Bounds on ground-state correlations in the ionic Hubbard model on the square lattice at n = 1

Spin-½ electrons move on an infinite two-dimensional lattice with sites A and B in each cell. Each cell's bonds, with the far end's cell offset in brackets, are A–B, B–A(1,0), B–A(0,1), B–A(1,1). Each site has four bonds.

  H = −Σ_bonds t T_ij + Σ_sites [(U/2) q_i² + ε q_i],

with T_ij = Σ_σ (c†_iσ c_jσ + h.c.) and q_i = n_i − 1. Here t = 1 and U = 3; ε = −0.5 on A; ε = 0.5 on B. There is n = 1 electron per site, and e is the ground-state energy per site. What can be proved about ⟨q(A00)⟩ and ⟨S(A00)·S(B00)⟩, with S_i the spin at i, and about other local means, in any ground state averaged over the translations and point symmetries of H? Sites are named by position, so B10 is site B of cell (1,0).

Bounds and proved ranges are rounded outwards (lower ends down, upper ends up). Percentages and ratios come from the printed numbers.

Averaging also over spin rotations and the particle–hole symmetry changes none of the means bounded here. The state's expectation values (moments) have the given density, and obey four more kinds of constraint. Minimizing and maximizing a mean over all symmetric moments that do so is a semidefinite program, whose dual certifies the range.

Positivity: ⟨O†O⟩ ≥ 0 for every O on one bond, and for all linear combinations of the following. Operators are taken from windows: those of radius 0 to 2, counted in bonds, around the sites A00 B00 A01 hold 3, 10 and 21 sites. The largest supplies c_i; b_i. That of radius 1 supplies S_i; {n_i, n_i²}; c_i c_i; c†_i c_j; c_i c_j; q_i c_j; S_i c_j; c†_i c_j c_j; S_i S_j. Here a pair i, j is a bond; b_iσ = (2n_i,−σ − 1)c_iσ. Adjoints and all spin components are included. Positivity is also imposed for all O on the sites B00 A01 B01 A11. These involve 734 moments and give e ≥ −1.154.

Energy: a ground state lies below every trial state. Uncorrelated sites, filled at random so as to minimize just the on-site terms, have energy 0. A Hartree–Fock state (local spins up to 0.26, hardly any net spin) gives e ≤ −0.973. Separate strips holding 7/8 of the bonds, in matrix-product states of bond dimension 50, give e ≤ −0.878. So the moments' energy is held below −0.973.

Stationarity: ⟨[H, O]⟩ = 0 for every number-conserving O. A search among O of low degree gave 17 independent equations with no new moments, raising the bound to −1.145. Examples follow. We write P_ij = c†_i↑ c†_i↓ c_j↓ c_j↑ + h.c., X_ij = Σ_σ (c†_iσ c_jσ + h.c.)(n_i,−σ − ½), Y_ij = Σ_σ (c†_iσ c_jσ + h.c.)(n_i,−σ − n_j,−σ)², S_ij = ½ c†_i σ c_j + h.c. (σ being the Pauli matrices) and R_kij = c†_k↑ c†_k↓ (c_i↓ c_j↑ + c_j↓ c_i↑) + h.c.
O = Σ_σ c†_iσ c_jσ − h.c., with i = B11, j = A11, gives after merging equivalent terms
  −2⟨q(A11)⟩ + 2⟨q(B11)⟩ + ⟨T(A11,B11)⟩ − 3⟨X(A11,B11)⟩ + 3⟨X(B11,A11)⟩ − 2⟨T(A11,A12)⟩ − ⟨T(A11,A22)⟩ + 2⟨T(B01,B11)⟩ + ⟨T(B00,B11)⟩ = 0.
Without stationarity, the moments found at the lowest and highest ⟨q(A00)⟩ make it 1.89 and −1.63.
O = Σ_σ (n_i,−σ − ½) c†_iσ c_jσ − h.c., with i = B11, j = A11, gives after merging equivalent terms
  −1 + 2⟨q(B11)²⟩ − ⟨q(A11) q(B11)⟩ + 4⟨S(A11)·S(B11)⟩ + 2⟨P(A11,B11)⟩ + ⟨X(B11,A11)⟩ + 1.5⟨Y(A11,B11)⟩ + 2⟨X(B01,B11)⟩ + ⟨X(B00,B11)⟩ − ⟨q(B11) T(A11,A12)⟩ + 4⟨S(B11)·S(A11,A12)⟩ + 2⟨R(B11,A11,A12)⟩ − 0.5⟨q(B11) T(A11,A22)⟩ + 2⟨S(B11)·S(A11,A22)⟩ + ⟨R(B11,A11,A22)⟩ = 0.
Without stationarity, the moments found at the lowest and highest ⟨q(A00)⟩ make it 0.22 and 0.44.

Stability: the state is a ground state of H − μN for some chemical potential μ, so ⟨O†[H − μN, O]⟩ ≥ 0. This is imposed for linear combinations of one-site operators from the window of radius 1. Particle–hole symmetry allows μ = 0, so they may add or remove particles. For Hermitian O it is the sum rule ⟨[O, [H, O]]⟩ ≥ 0:
  O = q(A00) gives 4⟨T(A00,B00)⟩ ≥ 0.

The table has the proved ranges as constraints are added, and then as some are weakened again.
constraints | ⟨q(A00)⟩ | ⟨S(A00)·S(B00)⟩ | seconds
single bonds and energy | −0.771 to 0.885 | −0.739 to 0.078 | <0.1
positivity and energy | −0.175 to 0.441 | −0.291 to 0.026 | 8
+ stationarity | −0.023 to 0.298 | −0.265 to 0.024 | 7
+ stability | −0.023 to 0.296 | −0.265 to 0.024 | 9
no energy ceiling | −0.081 to 0.348 | −0.299 to 0.134 | 8
no energy ceiling and no stability | −0.742 to 0.633 | −0.309 to 0.250 | 7
For ⟨q(A00)⟩, stationarity narrows the range by 48%. With no ceiling it is 1.3 times as wide, and there stability cuts 69% of the range. For ⟨S(A00)·S(B00)⟩, stationarity narrows the range by 8.8%. With no ceiling it is 1.5 times as wide, and there stability cuts 23% of the range.

With all constraints, the proved ranges are these, beside uncertified values.
mean | bonds apart | proved range | best trial state
⟨q(A00)⟩ | 0 | −0.023 to 0.296 | 0.110
⟨T(A00,B00)⟩ | 1 | 0.634 to 0.831 | 0.734
⟨S(A00)·S(B00)⟩ | 1 | −0.265 to 0.024 | −0.120
⟨q(A00) q(B00)⟩ | 1 | −0.227 to 0.047 | −0.080
⟨P(A00,B00)⟩ | 1 | −0.036 to 0.136 | 0.067

The sign of the spin correlation is left open for ⟨S(A00)·S(B00)⟩. The energy itself is known to 18% of the 0.973 gained over the uncorrelated sites: −1.145 ≤ e ≤ −0.973.